A moment hierarchy for Mn₁₀ as a ring of 5 with a dangling site on each vertex

All 10 sites are Mn³⁺ (s = 2). H = Σ J Sᵢ·Sⱼ over 10 bonds (model values, cm⁻¹):
J = 10 on 1–6, 2–7, 3–8, 4–9, 5–10
J = 6 on 1–2, 1–5, 2–3, 3–4, 4–5
It has 9,765,625 states and 10 site symmetries. Enclose its ground-state energy E₀.

Bounds are rounded outwards (lower ones down, upper ones up). Gaps and percentages come from the printed bounds.

Luttinger–Tisza. As a matrix, J + diag(μ) ⪰ 0 for μ = 19.8 on {1…5} and 10 on {6…10}. Then H + ½Σ μSᵢ² is a sum of squares, and E₀ ≥ −½Σ μ s(s+1) = −½(5×19.8×6 + 5×10×6) ≥ −447.00. With s² instead, unentangled states have ⟨H⟩ ≥ −298.00.

Or split H into solvable pieces and their symmetry images, and add up the minima. S(A) sums the spins on the sites A:
  3 S₁·S(2,6) ≥ −3×2×(4 + 1) = −30 [10 images]
  4 S₁·S₆ ≥ −4×2×(2 + 1) = −24; likewise S₂·S₇, S₃·S₈, S₄·S₉ and S₅·S₁₀
Pairs in several pieces get their full J: 2×3 = 6 on 1–2; 4 + 2×3 = 10 on 1–6 (and pairs equivalent by symmetry). So E₀ ≥ −10×30 − 5×24 = −420. Luttinger–Tisza's optimum would make 3 S₁·S(2,6) ≈ −32.6, below its minimum.

From above, couple spins of sizes a and b to c (a ⊗ b → c), step by step. In a coupled state Sᵢ acts as gᵢS(A) (projection theorem), with g = 1 at first. Joining A to B adds the energy K times the product S(A)·S(B), where K = Σ J gᵢgⱼ over the bonds between them:
  Align S(1,10) to 4: g = 1/2.
  Align S(2,6) to 4: g = 1/2.
  Align S(3,9) to 4: g = 1/2.
  Align S(4,8) to 4: g = 1/2.
  S(2,6) with S₇, 4 ⊗ 2 → 2: product (6 − 20 − 6)/2 = −10, K = 10×(1/2) = 5, energy −50; g scales by (20 − 10)/6 = 5/3 and −2/3.
  S(1,10) with S(2,6,7), 4 ⊗ 2 → 2: product (6 − 20 − 6)/2 = −10, K = 6×(1/2)×(5/6) + 10×(1/2)×(5/6) = 20/3, energy −200/3; g scales by (20 − 10)/6 = 5/3 and −2/3.
  S(3,9) with S(4,8), 4 ⊗ 4 → 0: product (0 − 20 − 20)/2 = −20, K = 6×(1/2)×(1/2) + 2×10×(1/2)×(1/2) = 6.5, energy −130.
  S(1,2,6,7,10) with S₅, 2 ⊗ 2 → 0: product (0 − 6 − 6)/2 = −6, K = 6×(5/6) + 10×(5/6) = 40/3, energy −80.
So E₀ ≤ −50 − 200/3 − 130 − 80 = −980/3, with S = 0.

Matrix-product states of spin 0 keeping 10, 30 and 100 multiplets (1 s) certify E₀ ≤ −364.98, −365.59 and −365.60. From below, minimize ⟨H⟩ over moments that obey ⟨O†O⟩ ≥ 0 for O in a growing span of operators, and two commutator conditions that any ground state meets. Quadratics are Sᵢ·Sⱼ, Sᵢ×Sⱼ and the symmetric traceless tensors SᵢᵃSⱼᵇ (also with i = j). Gaps are relative to the best trial energy, −365.60:
  the identity and the 10 spins, which is Luttinger–Tisza with the best μ (7 moments, <0.1 s): E₀ ≥ −445.63, gap 22%
  + quadratics on the 10 bonds (39 moments, <0.1 s): E₀ ≥ −371.78, gap 1.7%
  + quadratics on 25 pairs within distance 2 (87 moments, <0.1 s): E₀ ≥ −370.13, gap 1.2%
  + quadratics on all 45 pairs (128 moments, 0.2 s): E₀ ≥ −369.72, gap 1.1%
  + ⟨[H, Sᵢ·Sⱼ×Sₖ]⟩ = 0 (128 moments, 0.1 s): E₀ ≥ −369.47, gap 1.1%
  + ⟨[O†, [H, O]]⟩ ≥ 0 (128 moments, 0.4 s): E₀ ≥ −368.86, gap 0.89%
  + Sᵢ(Sⱼ·Sₖ) and Sᵢ·Sⱼ×Sₖ on connected sites (288 moments, 0.5 s): E₀ ≥ −366.28, gap 0.19%
So −36.628 ≤ E₀/10 ≤ −36.560. Entanglement gains at least −298 + 365.6 = 67.6 cm⁻¹, and the enclosure's width, 0.68, is 1.0% of that.

The quadratics gain 75.91 in reaching −369.72. That bound falls to −373.93 (6% of the gain lost) without Sᵢ·Sⱼ, falls to −422.05 (69% of the gain lost) without Sᵢ×Sⱼ and barely changes without the tensors.

Uncertified mean ⟨Sᵢ·Sⱼ⟩ in the last relaxation (trial state in brackets):
  distance 1: −3.16 (−3.15) on 5 pairs like 1–2, −5.43 (−5.42) on 5 pairs like 1–6
  distance 2: 1.00 (0.98) on 5 pairs like 1–3, 2.89 (2.88) on 10 pairs like 1–7
  distance 3: −1.01 (−1.00) on 10 pairs like 1–8, −3.16 (−3.14) on 5 pairs like 6–7
  distance 4: 0.99 (0.98) on 5 pairs like 6–8
The pieces' gap of 15% arises as the trial state's unrounded correlations give 3 S₁·S(2,6) ≈ −25.7 against −30 and 4 S₁·S₆ ≈ −21.7 against −24.

With ⟨H⟩ at most the trial energy, quadratics and commutators certify that in any ground state ⟨Sᵢ·Sⱼ⟩, averaged over the 5 pairs like 1–2, is in [−3.36, −2.98], out of [−6, 4]. Likewise S(S+1) ≤ 3.6, so the total spin is at most 1.